A stack of three layers of electrons and holes

Fermions with the Coulomb interaction fill parallel planes, each with density 1/(πr_s²) and a neutralizing background in that plane, with no tunnelling. In Hartree units, we bound the ground-state energy per particle, ε, for d = 8, 30 and 40.

Layer | Height z | Charge | r_s | Flavours | Principal masses
1 | 0 | −1 | 30 | 6 | 1, 9
2 | d | 1 | 30 | 1 | 1
3 | 2d | 1 | 30 | 2 | 5

Bounds on ε are rounded outwards (lower ones down, upper ones up). Gaps and the trial's gain come from the printed numbers.

A layer with ν flavours has kinetic energy at least t = 1/(ν m r_s²), and its Fermi sea has the exchange energy −8/(3π√ν r_s), with m the masses' geometric mean and exchange reduced by the ellipse. From above, each layer is independently a sea, a polarized sea or a crystal (a polarized determinant of Gaussians on a triangular lattice). Let x be its share of the particles.

Layer | Share x | t | Exchange | Best state | Kinetic | Potential
1 | 1/3 | 0.0000617 | −0.0107 | crystal | 0.00202 | −0.03470
2 | 1/3 | 0.00111 | −0.0283 | crystal | 0.00308 | −0.03426
3 | 1/3 | 0.000111 | −0.0200 | crystal | 0.00117 | −0.03555
So Σxt = 0.00043 and ε ≤ −0.0327.

From below (Onsager, Lieb–Narnhofer), smear each charge of layer i, and its background, over a ball of radius Rᵢ, and let zᵢⱼ be the layers' distances. By Newton's theorem that can only lower repulsion, and leaves attraction alone if Rᵢ + Rⱼ ≤ zᵢⱼ. The smeared energy is positive, once the self-energies 3x/(5R) are added. A sheet's potential is −2πn|z|, so unsmearing the backgrounds costs xᵢ⟨|zᵢⱼ + h − h′| − zᵢⱼ⟩/r_s,j² for each ordered pair of layers, h and h′ being heights in their balls. Within a layer that's 18xR/(35r_s²). For hollow shells 3/5 and 18/35 become 1/2 and 2/3.

d = 8 | 1 | 2 | 3
R | 3.9 | 4.1 | 12.1
R/r_s | 0.13 | 0.14 | 0.40
self-energy | 0.05128 | 0.04878 | 0.01653
own background | 0.00074 | 0.00078 | 0.00230
Opposite charges about touch for 1–2 (3.9 + 4.1 ≤ 8) and 1–3 (3.9 + 12.1 ≤ 16). The overlap 2–3 (4.1 + 12.1 > 8) costs 0.00025. So ε ≥ 0.00043 − 0.11659 − 0.00382 − 0.00025, which certifies −0.1203.

d = 30 | 1 | 2 | 3
R | 15.1 | 14.9 | 30.7
R/r_s | 0.50 | 0.50 | 1.0
self-energy | 0.01325 | 0.01342 | 0.00651
own background | 0.00288 | 0.00284 | 0.00585
Opposite charges about touch for 1–2 (15.1 + 14.9 ≤ 30). The overlap 2–3 (14.9 + 30.7 > 30) costs 0.00009. So ε ≥ 0.00043 − 0.03318 − 0.01157 − 0.00009, which certifies −0.0445.

d = 40 | 1 | 2 | 3
R | 20 | 20 | 32
R/r_s | 0.67 | 0.67 | 1.1
self-energy | 0.01000 | 0.01000 | 0.00625
own background | 0.00381 | 0.00381 | 0.00610
Opposite charges about touch for 1–2 (20 + 20 ≤ 40). The overlap 2–3 (20 + 32 > 40) costs 0.00001. So ε ≥ 0.00043 − 0.02625 − 0.01372 − 0.00001, which certifies −0.0396.

ε ≥ | d = 8 | d = 30 | d = 40
equal shells | −0.1276 (R = 4) | −0.0441 (R = 15) | −0.0394 (R = 20)
unequal shells | −0.1024 | −0.0422 | −0.0390
unequal balls | −0.1203 | −0.0445 | −0.0396
best gap/0.0331, the trial's gain over Σxt | 211% | 29% | 19%